Ranking 4 shapes of H₇⁶⁺

Shape I: Sites 1–7 are fixed in the xy plane at (0,0), (1,0), (1,1), (1,2), (2,2), (3,2) and (4,2), in units of 0.7.
Shape II: Sites 1–7 are fixed in the xy plane at (0,2), (1,0), (1,1), (1,2), (1,3), (2,2) and (3,2), in units of 0.7.
Shape III: Sites 1–7 are fixed in the xy plane at (0,0), (0,1), (0,2), (1,1), (2,0), (2,1) and (2,2), in units of 0.7.
Shape IV: Sites 1–7 are fixed in the xy plane at (0,1), (1,1), (2,0), (2,1), (2,2), (3,1) and (4,1), in units of 0.7.
Each site holds a proton. An electron in ℝ³ has H = −½Δ − Σ Zᵢ/rᵢ in atomic units, Zᵢ being the 7 charges and rᵢ its distances to them. How do I, II, III and IV rank by the ground energy E, and by E + U with the nuclear repulsion U?

Bounds are rounded outwards (lower ones down, upper ones up). Differences and the percentage come from the printed bounds.

First, each one's point group, its repulsion, and the upper bound from an atomic orbital exp(−Zᵢrᵢ) on the best site:
I (Cs): U = 6/0.7 + 2/√0.98 + 3/1.4 + 3/√2.45 + 2/√3.92 + 1/2.1 + 1/√4.9 + 2/√6.37 + 1/√9.8 is in [17.7011, 17.7012]. Site 3 feels the potential 2/0.7 + 2/0.990 + 1/1.57 + 1/2.21 ≈ 5.97, and gives E ≤ −4.62.
II (C₂v): U = 6/0.7 + 4/√0.98 + 4/1.4 + 4/√2.45 + 1/√3.92 + 2/2.1 is in [19.4821, 19.4822]. Site 4 feels the potential 4/0.7 + 2/1.4 ≈ 7.14, and gives E ≤ −5.03.
III (D₂h): U = 6/0.7 + 4/√0.98 + 5/1.4 + 4/√2.45 + 2/√3.92 is in [19.7491, 19.7492]. Site 4 feels the potential 2/0.7 + 4/0.990 ≈ 6.90, and gives E ≤ −5.08.
IV (D₂h): U = 6/0.7 + 4/√0.98 + 4/1.4 + 4/√2.45 + 2/2.1 + 1/2.8 is in [19.3342, 19.3343]. Site 4 is as in II.

By Lieb's monotonicity theorem, E can't fall if none of the 21 distances shrinks. No matching of equal nuclei does that for any two of I, II, III and IV.

Write E = −k²/2. Relative to −½Δ + k²/2, each k/rᵢ has the eigenvalue 1/n on the nth shell of Sturmians (hydrogen orbitals with exponent k) about its site. Raising these to 1/(N+1) past shell N can only strengthen the attraction, and dropping them only weaken it, so finite matrices enclose E (Birman–Schwinger). The table has these enclosures, and how many of the 6 pairs they order.
N | I | II | III | IV | by E | by E+U | time
2 | [−6.60, −4.26] | [−7.04, −4.99] | [−6.99, −4.99] | [−7.03, −4.95] | 0 | 0 | 70 ms
4 | [−5.96, −5.58] | [−6.65, −6.46] | [−6.63, −6.49] | [−6.61, −6.37] | 3 | 5 | 0.1 s
6 | [−5.905, −5.839] | [−6.626, −6.594] | [−6.606, −6.578] | [−6.581, −6.544] | 4 | 6 | 0.2 s
9 | [−5.894, −5.879] | [−6.6199, −6.6116] | [−6.5997, −6.5921] | [−6.5742, −6.5651] | 6 | 6 | 1.2 s

With the best bounds above, the differences in E are III − II in [0.011, 0.028], IV − III in [0.017, 0.035] and I − IV in [0.671, 0.696]. So II < III < IV < I. The widest enclosure is 2.1% of the least difference between II and I, 0.7176. Despite a smaller U, II binds the electron better than III. The single orbitals wrongly put III below II. The differences in E + U are IV − I in [0.937, 0.963], II − IV in [0.093, 0.111] and III − II in [0.278, 0.295]. So I < IV < II < III.